Weighted clusters for the spin-1/2 ring-exchange model on the bilayer J₁–J₂ square lattice, J = (1, 1, 1), K = 1

Spins 1/2 sit on the infinite bilayer J₁–J₂ square lattice. Its 2D cell has two sites (A1, A2), and A1(1,0) is A1 shifted by (1,0) cells. Each cell's nine bonds form three symmetry classes:
class 1, J₁ = 1: A1–A1(1,0), A1–A1(0,1), A2–A2(1,0), A2–A2(0,1) (in a layer, making separate nets)
class 2, J₂ = 1: A1–A1(1,1), A1–A1(1,−1), A2–A2(1,1), A2–A2(1,−1) (in a layer, making separate nets)
class 3, J₃ = 1: A1–A2 (rungs, making dimers)
H = Σ J Sᵢ·Sⱼ + K Σ R counts each bond once, with K = 1 and ħ = 1. Each cell has a term R on the rings A1–A1(1,−1)–A1(2,0)–A1(1,1) and A2–A2(1,−1)–A2(2,0)–A2(1,1). It is the cyclic permutation of the four spins plus its inverse. Bound the ground-state energy per site, e.

Bounds are rounded outwards (lower ones down, upper ones up). Unless stated otherwise, gaps and percentages come from the printed numbers.

Let c₁, c₂, c₃ be the means of ⟨S·S⟩ over each class and r that of ⟨R⟩ over the rings. Then e = 2c₁ + 2c₂ + 0.5 c₃ + r. One bond has S·S = −3/4, 1/4 at total spin 0, 1, with levels −0.75, 0.25. R lies between −2 and 2. Term by term, e ≥ −(9/2) × 0.75 − 2 = −5.3750.

Any state bounds e from above. These repeat a unit along the given cell vectors, perhaps with commuting or disjoint gates on top, so that interval arithmetic can evaluate them on the infinite lattice.
optimized unit | repeated by | e ≤
four unentangled spins | (1,0) (0,2) | −0.625 + 10⁻⁶
two 10-site clusters | (3,2) (2,−2) | −0.9912
two 10-site clusters joined by four 4-site and two 2-site gates | (3,2) (2,−2) | −1.1394

For Anderson's cluster bound, spread one cell's total couplings, 4 for c₁, 4 for c₂, 1 for c₃ and 2 for r, over the matching terms in a cluster, to make an operator W. Averaged over its symmetry copies, ⟨W⟩ = 2e in the ground state, so e ≥ λ/2 for its lowest eigenvalue λ. The weights can be tuned, and other terms added with weights that cancel over equivalent places, since neither changes that average. These are five of 34 clusters tried with tuned weights, each the best trade-off of bound and simplicity in its size range, except III, picked as a weaker contrast:
I, a square with four of its 24 neighbours: A1, A2, A2(1,1), A1(1,1), A1(0,1), A1(1,0), A1(−1,1), A1(0,2)
II, a class-2 bond with eight of its 14 neighbours: A1, A1(1,1), A1(1,0), A1(0,1), A2, A2(1,1), A1(2,0), A1(1,−1), A1(−1,1), A1(0,2)
III, a class-3 bond with eight of its 16 neighbours: A1, A2, A1(1,0), A1(−1,0), A1(0,1), A1(0,−1), A2(1,0), A2(−1,0), A2(0,1), A2(0,−1)
IV, a class-2 bond with ten of its 14 neighbours: A1, A1(1,1), A1(1,0), A1(0,1), A2, A2(1,1), A1(−1,−1), A1(2,2), A1(2,0), A1(1,−1), A1(−1,1), A1(0,2)
V, a class-2 bond with its 14 neighbours: A1, A1(1,1), A1(1,0), A1(0,1), A2, A2(1,1), A1(−1,−1), A1(2,2), A1(−1,0), A1(0,−1), A1(2,1), A1(1,2), A1(2,0), A1(1,−1), A1(−1,1), A1(0,2)

The table has certified lower bounds on e, with the number of free weights in brackets. The gap is from a row's best bound to the best trial state's energy, relative to 1.3894, that state's depth below the infinite-temperature energy 0.25.
cluster | sites | bonds by class | equal weights | tuned weights | added pair terms | added four-site terms | gap | seconds
I | 8 | 6+6+2 | −3.0191 | −2.8275 (6) | −2.8204 (8) | −2.8195 (33) | 121% | 0.3
II | 10 | 8+9+2 | −2.6972 | −2.4194 (5) | −2.4192 (6) | −2.3836 (23) | 90% | 0.5
III | 10 | 8+8+5 | −3.0499 | −3.0467 (1) | none free | none free | 137% | 0.5
IV | 12 | 8+11+2 | −2.6054 | −2.3505 (6) | −2.2349 (12) | −2.0257 (106) | 64% | 6
V | 16 | 20+17+2 | −2.4256 | −2.2678 (12) | −2.1395 (25) | not run | 72% | 31
On IV, tuned weights close 17% of the gap from −2.6054, added pair terms 7.9% and added four-site terms 14%. The 8 sites of I beat the 10 of III by 0.2272.

Number the sites of V from 1 to 16. Each row's terms share its weight evenly.
for | terms | equal weight | mean in a ground state of that W | tuned weight
c₁ | 1–3, 1–4, 2–3, 2–4 | 0.8 | −0.005 | 1.31
c₁ | 1–9, 1–10, 2–11, 2–12 | 0.8 | −0.013 | 1.77
c₁ | 3–13, 3–14, 4–15, 4–16 | 0.8 | −0.018 | 0.49
c₁ | 7–9, 7–10, 8–11, 8–12 | 0.8 | −0.220 | 0.33
c₁ | 9–15, 10–14, 11–13, 12–16 | 0.8 | −0.048 | 0.1
c₂ | 1–2 | 4/17 | −0.149 | 0.51
c₂ | 1–7, 2–8 | 8/17 | −0.018 | 1.94
c₂ | 1–14, 1–15, 2–13, 2–16 | 16/17 | −0.165 | 1.2
c₂ | 3–4 | 4/17 | −0.211 | 0.01
c₂ | 3–10, 3–11, 4–9, 4–12 | 16/17 | −0.188 | 0.03
c₂ | 5–6 | 4/17 | −0.725 | 0.02
c₂ | 9–10, 11–12 | 8/17 | −0.075 | 0.06
c₂ | 13–14, 15–16 | 8/17 | −0.137 | 0.23
c₃ | 1–5, 2–6 | 1 | −0.091 | 1
r | 1–14–13–2, 15–1–2–16 | 1 | −1.933 | 1.88
r | 4–3–11–12, 9–10–3–4 | 1 | −1.890 | 0.12
Equal weights let c₂ be −0.725 on 5–6 but −0.018 on the equivalent 1–7. Tuning gives these two terms the weights 0.020 and 0.97, and both means become −0.155 in a mixture of the tuned W's lowest states. For total Sᶻ = 0, 1, 2, 3, 4, W's lowest levels are −4.5362, −4.5362, −4.5352, −4.5181, −4.4625, and no other sector goes below the least of them. With these rounded weights, interval Cholesky factorization proves W ≥ −4.5363, so e ≥ −2.2682. The table's −2.2678 comes from a separate certificate, with the weights tuned to seven decimals.

That optimum still tells apart operators that the lattice makes equivalent. Added terms equalize the sets (a), (b) and (c) in turn, each the best of up to four tried, using six of the 13 further free weights.
set | added terms | mean just before its turn | weight
(a) | S·S on 7–13, 7–16, 8–14, 8–15 | 0.045 | 1.14
(a) | S·S on 9–11, 10–12 | −0.137 | −0.03
(a) | S·S on 13–15, 14–16 | −0.148 | −1.11
(b) | S·S on 1–6, 2–5 | 0.009 | −0.09
(b) | S·S on 5–7, 6–8 | 0.186 | 0.14
(b) | S·S on 5–14, 5–15, 6–13, 6–16 | −0.005 | −0.05
(c) | S·S on 1–13, 1–16, 2–14, 2–15 | −0.047 | −0.65
(c) | S·S on 3–9, 3–12, 4–10, 4–11 | −0.030 | 0.19
(c) | S·S on 7–14, 7–15, 8–13, 8–16 | 0.018 | 0.46
The 16 earlier weights are now 1.43, 1.88, 0.26, 0.29, 0.14, −0.11, 2.03, 2.09, 0.13, 0.33, 0, 0.16, −0.63, 1, 1.93, 0.07. With this rounding, W ≥ −4.3046, so e ≥ −2.1523, a gain of 0.1159. With unrounded weights, the three steps bring 83.6%, 8.7% and 7.7% of the gain. The table's −2.1395 comes from a separate certificate, with all 25 free weights tuned to seven decimals.

The best lower bound is the table's entry for IV with added four-site terms, whose certificate isn't printed. So −2.0257 ≤ e ≤ −1.1394, which is 0.5144 to 1.4007 below the unentangled state's −0.625. Diagonalizing 20 sites with periods (3,−1) (1,3) gives an uncertified −2.3713, which the lower bound rules out for the infinite lattice.
uncertified mean | optimum of cluster IV | best trial state | difference × coefficient in e
c₁ | −0.1217 | −0.0525 | 0.1384
c₂ | −0.1621 | −0.1616 | 0.0010
c₃ | −0.1123 | −0.0871 | 0.0126
r | −1.4018 | −0.6677 | 0.7341
The last column adds up to 0.8861, which differs from cluster IV's gap of 0.8863 owing to rounding.

Retuning cluster IV, without added terms, at other values of K gives these bounds, beside its uncertified means:
K | e ≥ | c₁ | c₂ | c₃ | r
0.25 | −1.1628 | −0.16 | −0.20 | −0.23 | −1.28
0.5 | −1.5210 | −0.15 | −0.18 | −0.17 | −1.54
0.75 | −1.9230 | −0.13 | −0.17 | −0.14 | −1.67
1.25 | −2.7960 | −0.08 | −0.16 | −0.10 | −1.81
1.5 | −3.2533 | −0.07 | −0.15 | −0.09 | −1.85
2 | −4.1861 | −0.05 | −0.15 | −0.07 | −1.88
Used as a trial state at another K, the original ground state has energy e + (r)(K − 1), which can't be below that row's bound. Since e ≤ −1.1394, K = 0.25 gives r ≤ (−1.1628 + 1.1394)/(−0.75) ≤ 0.032.